Is Seidl's plan optimal for three particles with a Gaussian repulsion?

On a continuous line, the unit cells from x = 0 to 9 have constant densities ρ = A 0.1, B 0.1, C 0.1, D 0.2, E 0.2, F 0.3, G 0.6, H 0.9, J 0.5. Pairs at distance d repel with w = exp(−d²/4). V is the least mean repulsion of any plan, a joint distribution of the 3 positions with density ρ.

Bounds on V are rounded outwards (lower ones down, upper ones up), and percentages come from the printed numbers. Numbers after “at least” are rounded down, and those after “within” up, as is the constant κ.

With ∫xρ = 18.6 and ∫x²ρ = 128.800, the mean d² of a pair is at most (128.800 − 345.96/3) = 13.48, which would need a fixed centre of mass. As w is falling and convex in d², V ≥ 0.103.

The running totals of ρ are 0.1, 0.2, 0.3, 0.5, 0.7, 1, 1.6, 2.5, 3. Seidl's plan puts particles where they reach t, t + 1 and t + 2, for t uniform in (0, 1), moving linearly through
t | positions | repulsion, at the unrounded positions
0 | 0, 6, 7.44 | 0.594
0.1 | 1, 6.17, 7.56 | 0.619
0.2 | 2, 6.33, 7.67 | 0.651
0.3 | 3, 6.5, 7.78 | 0.715
0.5 | 4, 6.83, 8 | 0.864
0.6 | 4.5, 7, 8.2 | 0.940
0.7 | 5, 7.11, 8.4 | 1.044
1 | 6, 7.44, 9 | 1.245
Integrating over t gives V ≤ 0.878209. The plan would be optimal if w were convex in d, but w is concave below d ≈ 1.41. The tangent at d = 2.25 stays under w down to 0, and using it on that stretch makes w convex and gives V ≥ 0.801636. The two differ because neighbours come within 1.17.

A plan on cell centres becomes a continuous one, with the same distances, when all particles slide together across their cells. This one gives V ≤ 0.946:
probability | cells | d | repulsion, rounded
0.1 | AGH | 6, 7, 1 | 0.0001 + 5×10⁻⁶ + 0.779 ≈ 0.779
0.1 | BGH | 5, 6, 1 | 0.002 + 0.0001 + 0.779 ≈ 0.781
0.1 | CGH | 4, 5, 1 | 0.018 + 0.002 + 0.779 = 0.799
0.1 | DGH | 3, 4, 1 | 0.105 + 0.018 + 0.779 = 0.902
0.1 | DGJ | 3, 5, 2 | 0.105 + 0.002 + 0.368 = 0.475
0.1 | EGJ | 2, 4, 2 | 0.368 + 0.018 + 0.368 = 0.754
0.1 | EHH | 3, 3, 0 | 0.105 + 0.105 + 1.000 = 1.210
0.3 | FHJ | 2, 3, 1 | 0.368 + 0.105 + 0.779 = 1.252

For a lower bound, take any plan and round each coordinate up or down at random, independently and without bias, to a mesh of spacing h. That adds a variance of h²/6 on average, so if w″ ≤ κ the repulsion rises by at most κh²/6 for each pair, or κh²/2 in all. Here w″ peaks at d² = 6, and κ = 0.224 suffices. Whatever the plan, each cell's weight goes equally to its ends, giving node occupations m. So for any potential u on the nodes, the rounded plan costs at least the mesh bound, Σmu + min(repulsion − Σu), minimized over all their configurations. For h = 1, with an optimal u rounded:
x = 0, 1, 2, 3, 4, 5, 6, 7, 8, 9: m = 0.05, 0.1, 0.1, 0.15, 0.2, 0.25, 0.45, 0.75, 0.7, 0.25; u = 0, 0.002, 0.018, 0.107, 0.211, 0.56, 1.058, 1.382, 1.144, 0.646
Rounded down, Σmu is 2.6751 and the minimum is −1.8345, with particles at 4, 7 and 8.

Finer meshes, with upper bounds from sliding plans across cells of side h (the best of which stands for V in gap/V), give
h | nodes | mesh bound | κh²/2, rounded up | V ≥ | V ≤ | gap/V | time
1 | 10 | 0.840 | 0.112 | 0.728 | 0.946 | 25% | 0.01 s
1/2 | 19 | 0.872 | 0.028 | 0.844 | 0.887 | 4.9% | 0.01 s
1/4 | 37 | 0.8732 | 0.0070 | 0.8662 | 0.8786 | 1.4% | 0.03 s
1/8 | 73 | 0.87443 | 0.00175 | 0.87268 | 0.87561 | 0.33% | 0.09 s
1/16 | 145 | 0.87463 | 0.00044 | 0.87419 | 0.87498 | 0.090% | 0.4 s
1/32 | 289 | 0.874706 | 0.000110 | 0.874596 | 0.874785 | 0.022% | 3 s

In the finest mesh plan, particles come as close as 0.031, and the centre of mass has variance 0.66, against 0.72 in Seidl's. A particle's mean distance to its nearest neighbour, by its cell, is (uncertified)
cell | A | B | C | D | E | F | G | H | J
Seidl's plan | 5.58 | 4.75 | 3.92 | 3.17 | 2.49 | 1.78 | 1.29 | 1.34 | 1.34
mesh plan | 5.58 | 4.75 | 3.92 | 3.18 | 2.62 | 1.68 | 1.40 | 1.17 | 1.47

The best of these bounds are 0.874596 ≤ V ≤ 0.874785, so Seidl's plan is too high by at least 0.39%. Changing the range in w = exp(−d²/s), and taking the better of the mesh h = 1/16 and the bounds from Seidl's plan:
s | V ≥ | V ≤ | Seidl's plan | which is
0.25 | 0.001453 | 0.001454 | 0.001454 | optimal, as the tangent at d = 0.57 leaves w unchanged at all its distances
1 | 0.1946 | 0.1947 | 0.1947 | optimal, as the tangent at d = 1.13 leaves w unchanged at all its distances
9 | 1.3870 | 1.3875 | 1.4021 | too high by at least 1.0%
36 | 2.2535 | 2.2538 | 2.2951 | too high by at least 1.8%